Ground state of 8 particles with the Coulomb repulsion 1/r on a prolate spheroid

8 identical classical particles lie on the spheroid ρ² + (z/2)² = 1 (ρ is the distance from the z axis). Each of the 28 pairs adds v = 1/r, with r the straight-line distance. Enclose the lowest energy E₀ over all configurations.

Bounds, including the cost of any other n, are rounded outwards (lower ones down, upper ones up). Gaps come from the printed bounds.

The tangent in r² at r = 3.02 gives v ≥ 0.49668 − 0.018154r² (rounded outwards). All points lie in a ball of squared radius 4, so Σ_pairs r² ≤ 256, and E₀ ≥ 9.25. A regular 8-gon at ρ = 1 has the distances 0.765, 1.414, 1.848, 2. Unrounded, they give v = 1.3066, 0.70711, 0.54120, 0.50000, so E₀ ≤ 22.44.

The best of 600 numerical descents (point group D3d), with its particles grouped by place on the meridian, and with distances and energies from the unrounded positions:
particles | ρ | z | azimuths φ (°) | nearest r | Σv within
1 | 0 | 2 | – | 1.447 | 0
3 | 0.901 | 0.867 | 0 120 240 | 1.447 | 1.92221
3 | 0.901 | −0.867 | 60 180 300 | 1.447 | 1.92221
1 | 0 | −2 | – | 1.447 | 0
Pairs between rows add 2.07275 (1 with 2), 0.99814 (1 with 3), 0.25000 (1 with 4), 4.26878 (2 with 3), 0.99814 (2 with 4), 2.07275 (3 with 4). The total, verified and rounded up, gives E₀ ≤ 14.50498.

Let K(x, x′) = Σ_m K_m(s, s′) cos m(φ − φ′), s being the place on the meridian. If each K_m is a positive semidefinite form in a few functions of s, then Σ_ij K, with i = j included, is a sum of squares. Subtracting it and sharing the one-body terms among the pairs gives E₀ ≥ 28 min [v − 2K(x, x′) + W(x) + W(x′)] with W = −K(x, x)/7. With functions adapted to the trial configuration above, a semidefinite program picks K at sampled positions, and the minimum is then bounded rigorously on small cells that cover all positions. Its dual, the relaxed optimum, is a pair distribution that no configuration need have. The table gives its (uncertified) particle count and mean z in zones cut midway between the rows above. Gaps are relative to 8a|v′(a)| = 5.52, with a = 1.45 the median nearest distance.
functions for m = 0, 1, … | relaxed optimum | lower bound | gap | seconds
4 1 | 2 at 1.97, 1.65 at 0.8, 2.34 at −0.56, 2.01 at −1.97 | 13.17 | 24% | 4.5
5 2 1 | 1.68 at 1.89, 2.3 at 0.55, 2.34 at −0.54, 1.68 at −1.89 | 14.127 | 6.8% | 4.9
7 4 3 1 | 1.11 at 1.99, 2.75 at 0.85, 3.03 at −0.77, 1.11 at −1.99 | 14.4749 | 0.54% | 6.2
9 7 5 4 2 | 1 at 2, 3 at 0.87, 3 at −0.87, 1 at −2 | 14.50382 | 0.021% | 5.8

Most of the best kernel's gap of 0.00116 is lost in passing from sampled positions to whole cells.

The number n of particles with |z| < 2 cos(7π/32) ≈ 1.546 is 6 in the trial and 6 in the best kernel's relaxed optimum. Once n is fixed, pairs with two, one or no particles there can have separate minima. For n = 6 a new kernel gives 15 × 0.52133204 + 12 × 0.51558966 + 1 × 0.49702527 ≥ 14.50408. One more kernel is made for n = 0 to 5 together and one for n = 7 to 8 together (17 s in all), and each n takes the best bound from any kernel, the earlier ones included:
n | E, at least
0 to 3 | 14.60994
4 | 14.57356
5 | 14.53405
6 | 14.50408
7 | 14.62507
8 | 14.65891
Every ground state thus has n = 6, and any other n costs at least 0.029 more. In all, 14.50408 ≤ E₀ ≤ 14.50498, a gap of 0.016% against the tangent's 95%.